Boundary terms in a cluster bound for the Hubbard model of poly(thieno[3,2-b]thiophene-2,5-diyl)

An infinite chain of C6H2S2 units is modelled by one π orbital on each of the sites A, B, D, E, G, L (carbon); C, F (sulfur). Each cell's bonds, with the far end's cell offset in brackets, are of six types:
  α: A–B, G–L, with t = 2.6
  β: D–E, with t = 2.6
  γ: B–D, E–G, with t = 2.2
  δ: L–A(1), with t = 2.2
  ζ: A–C, F–L, with t = 1.7
  θ: C–E, D–F, with t = 1.7
Coordination numbers are 3 for A, D, E and L, and 2 for B, C, F and G.

  H = −Σ_bonds t T_ij + Σ_sites (U/2) q_i²,

with T_ij = Σ_σ (c†_iσ c_jσ + h.c.) and q_i = n_i − Z_i. Here U = 8; Z = 1 on A, B, D, E, G and L; Z = 2 on C and F. Energies are in eV. There are n = 19/16 electrons per site, or 19/2 per cell (the neutral chain has 10 per cell, so it is doped), and e is the ground-state energy per site.

Take the cluster D0 E0 F0 G0 L0 A1, with sites numbered 1 to 6 in that order. Sites are named by position, so B1 is site B of cell 1. Which equalities between the means of equivalent operators raise its lower bound on e most, starting from equal weights?

Bounds are rounded outwards (lower ones down, upper ones up). Gaps and percentages come from the printed numbers.

Averaging a ground state over the lattice's symmetries keeps its energy and gives equivalent terms equal means. The equivalent sites are A ~ L, B ~ G, C ~ F and D ~ E. So if a cluster operator h has the same total coefficient, for each type of term, as one cell of H − μ Σ q_i, then 8e + 0.5μ = ⟨h⟩, which is at least the lowest level λ of h over all sectors of particle number and Sᶻ. Each bound has its own best μ, and a cluster's means refer to a mixture of the lowest states of h with the right density. The cluster has the bonds α 45, β 12, γ 24, δ 56, ζ 35, θ 13. Equal weights give
  h = −5.2 T_45 − 2.6 T_12 − 4.4 T_24 − 2.2 T_56 − 3.4(T_13 + T_35) + 4(q_1² + q_2² + q_5² + q_6²) + 8(q_3² + q_4²) − μ[(q_1 + q_2 + q_5 + q_6) + 2(q_3 + q_4)],
and e ≥ −1.6235 at μ ≈ −1.20. The largest sector has 400 states. Some of the means that should agree are (uncertified)
  q_5² 0.351, q_6² 0.117;
  q_1² 0.304, q_2² 0.326;
  q_5 0.010, q_6 −0.030;
  q_1 −0.042, q_2 0.044.

Upper bounds come from trial states. Uncorrelated sites, filled at random so as to minimize just the on-site terms, have energy 0.25. A Hartree–Fock state (local spins up to 0.25, hardly any net spin) gives e ≤ −1.0808. Matrix-product states of bond dimension 16, 40 and 100 give e ≤ −1.3346, −1.3571 and −1.3615. A gap is the distance from a lower bound to −1.3615, relative to the energy 0.25 + 1.3615 = 1.6115 gained over the uncorrelated sites.

If operators O₁ and O₂ are equivalent in the lattice, a multiple of O₁ − O₂ may be added to h, and the best one forces ⟨O₁⟩ = ⟨O₂⟩. We write X_ij = Σ_σ (c†_iσ c_jσ + h.c.)(n_i,−σ − ½). For the five types of operator whose means disagree most, among simple ones on up to three orbitals, imposing just the most violated relation gives
  q_5² − q_6², with mean 0.234: e ≥ −1.5731;
  X_21 − X_12, with mean 0.102: e ≥ −1.6211;
  q_2 − q_1, with mean 0.086: e ≥ −1.6208;
  q_2 q_1² − q_1 q_2², with mean 0.059: e ≥ −1.6210;
  q_5 − q_6, with mean 0.040: e ≥ −1.6226.
Each step below makes such trials and keeps the best, reoptimizing all coefficients. An arrow is a translation, and ~ another symmetry.
step | O₁ | O₂ | their sites | ⟨O₁⟩, ⟨O₂⟩ before | both after | lower bound | its rise as a share of the starting gap
1 | q_5² | q_6² | L0 ~ A1 | 0.351, 0.117 | 0.302 | −1.5731 | 19%
2 | q_5 | q_6 | L0 ~ A1 | 0.006, −0.151 | −0.035 | −1.5654 | 2.9%
3 | X_65 | X_56 | A1 L0 ~ L0 A1 | 0.028, −0.048 | −0.012 | −1.5618 | 1.4%
4 | X_21 | X_12 | E0 D0 ~ D0 E0 | 0.038, −0.068 | −0.012 | −1.5590 | 1.1%
5 | q_2² | q_1² | E0 ~ D0 | 0.321, 0.293 | 0.311 | −1.5580 | 0.4%
6 | q_2 | q_1 | E0 ~ D0 | −0.0005, −0.025 | −0.010 | −1.5574 | 0.2%

Steps 3 and 4 bring in operators that h did not contain. Rounded to three decimals, the final certificate, at μ = −0.725, adds to h
  3.504(q_5² − q_6²) + 1.278(q_5 − q_6) + 0.743(X_65 − X_56) + 0.141(X_21 − X_12) + 0.701(q_2² − q_1²) + 0.416(q_2 − q_1).
With 0, 1, 2, … electrons the lowest levels are about 48.75, 24.92, 10.41, 0.74, −6.14, −10.40, −12.821, −12.821, −12.38, −7.16, 0.16, 12.27, 28.35. The proved minimum gives e ≥ [−12.8212 + 0.725 × 0.5]/8 ≥ −1.5574.

Optimizing the weights of H's terms imposes 4 relations and gives −1.5611. Whole families add to that:
family | more relations | lower bound | share of that gap closed
+ X_ij | 2 | −1.5574 | 1.9%
+ q_i q_j² | 2 | −1.5585 | 1.3%
+ the families on up to two orbitals together | 4 | −1.5573 | 1.9%
The single families' largest mismatches at the optimized weights are X_65 0.026 against X_56 −0.050; q_6 q_5² 0.005 against q_5 q_6² −0.025.
The last row took 0.2 s from a warm start, and the six chosen relations reach 99.8% of its gain over their starting point.

The gap 0.1958 of the best bound splits among the terms of H by the difference of their uncertified means:
term | coefficient per site | mean in the bound | in the best trial state | part of the gap
q_i² on A and L | 1 | 0.30323 | 0.30681 | 0.0036
q_i² on B and G | 1 | 0.29840 | 0.28371 | −0.0147
q_i² on C and F | 1 | 0.21080 | 0.14429 | −0.0665
q_i² on D and E | 1 | 0.30960 | 0.30782 | −0.0018
T_ij on α bonds | −0.65 | 1.21783 | 1.24052 | −0.0147
T_ij on β bonds | −0.325 | 1.18986 | 1.16176 | 0.0091
T_ij on γ bonds | −0.55 | 1.17127 | 0.95361 | 0.1197
T_ij on δ bonds | −0.275 | 0.95710 | 0.82756 | 0.0356
T_ij on ζ bonds | −0.425 | 0.62179 | 0.56216 | 0.0253
T_ij on θ bonds | −0.425 | 0.77497 | 0.53939 | 0.1001
These approximate parts add up to 0.1957.

Result: −1.5573 ≤ e ≤ −1.3615 eV, a gap of 12%. The lower bound comes from adding the families on up to two orbitals together, by a separate certificate that is not shown. The best mean-field energy found, −1.0808, is too high by 0.2807 to 0.4765.